Random springs in a harmonic honeycomb lattice: the zero-point energy

Atoms of mass 1 (A) and 2 (B) on an infinite honeycomb lattice with alternating A and B atoms move in two dimensions. A spring along the unit vector d costs ½K(d·(x_i − x_j))², with K = 2 to first neighbours (3/2 springs per atom) and K = 1 to second neighbours (3 springs per atom). Independently, with probability 1/3, each spring has its stiffness multiplied by 3.
Bound the quantum ground-state energy per atom, e, with ħ = 1.

Bounds and ranges, including those in percent, are rounded outwards (lower ends down, upper ends up). Gaps and other percentages come from the printed bounds.

Let ξ = 1 or 3 be the factor on a spring's stiffness, so that ξ_k = ⟨ξᵏ⟩ = 5/3, 11/3, 29/3, 83/3. With D the force-constant matrix in mass-weighted coordinates, e = ½ tr √D per atom. This is 1.99553 to 1.99579 if every ξ = 1, and 3.45637 to 3.45681 if every ξ = 3. It is jointly concave in the ξ's and, as a trace norm, jointly convex in their square roots. By Jensen's inequality, the uniform crystal with ξ = 5/3 gives e ≤ 2.5766, and that with ξ = 1.547 ≤ ⟨√ξ⟩² gives e ≥ 2.4820. The latter is also the energy of two pure domains, up to rounding.

At most μ₀ = 2 modes per atom can have ω > 0. The moments μ_k = tr Dᵏ per atom are sums over closed walks on the springs. Staying on one has the weight K(1/m_i + 1/m_j), and stepping to another at the same atom ±K/m times the cosine of their angle. Using one spring j times brings a factor ξ_j:
μ₁ = 9ξ₁ = 15
μ₂ = 21ξ₂ + (135/4)ξ₁² = 683/4
μ₃ = 54ξ₃ + (945/4)ξ₁ξ₂ + (2727/32)ξ₁³ = 75529/32
μ₄ = 147ξ₄ + 795ξ₁ξ₃ + (25431/64)ξ₂² + (42525/32)ξ₁²ξ₂ + (2463/32)ξ₁⁴ = 62807029/1728

Now 2e sums ω over the modes, and μ_k sums ω²ᵏ. By Hölder's inequality, e ≤ ½√(μ₀μ₁) ≤ 2.7387 and e ≥ ½√(μ₁³/μ₂) ≥ 2.2229. Polynomials that are nonnegative for ω ≥ 0 and have no odd power beyond ω, summed over the modes, do better:
(ω − 2)²(ω − 4)²(ω² + 12ω + 44) = ω⁶ − 48ω⁴ + 1200ω² − 3456ω + 2816 ≥ 0, so 6912e ≤ 2816μ₀ + 1200μ₁ − 48μ₂ + μ₃, or e ≤ 2.5747.
ω(ω − 3)²(ω − 4)²(61ω³ + 854ω² + 4309ω + 8232) = 61ω⁸ − 3194ω⁶ + 64621ω⁴ − 762480ω² + 1185408ω ≥ 0, so 2370816e ≥ 762480μ₁ − 64621μ₂ + 3194μ₃ − 61μ₄, or e ≥ 2.4146.

Such polynomials with n double roots need the moments up to μ_2n, and the best roots are Gauss nodes. The moments are exact, from an expansion in the fluctuations of ξ with the listed number of terms.
n | μ_2n/μ_(2n−1) | terms | e ≥ | e ≤ | gap/upper bound | seconds from n − 1 to n
2 | 15.4 | 2462 | 2.435 | 2.574 | 5.4% | 0.01
3 | 17.2 | 38902 | 2.488 | 2.548 | 2.4% | 0.1
4 | 18.3 | 573790 | 2.5111 | 2.5393 | 1.1% | 3
In all, 2.5111 ≤ e ≤ 2.5393.

The random mixture lies 1.1% to 2.3% above two pure domains. At other probabilities, with n = 3 or the domains for the lower bound:
probability | μ₁ | μ₂ | e ≥ | e ≤ | excess over domains
0.1 | 10.8 | 86.4 | 2.141 (domains) | 2.175 | at most 1.6%
0.25 | 13.5 | 138.9375 | 2.360 (domains) | 2.418 | at most 2.5%
0.5 | 18 | 240 | 2.739 | 2.796 | 0.4% to 2.6%
0.75 | 22.5 | 357.9375 | 3.094 | 3.145 | 0.07% to 1.75%
0.9 | 25.2 | 436.8 | 3.310 (domains) | 3.342 | at most 0.96%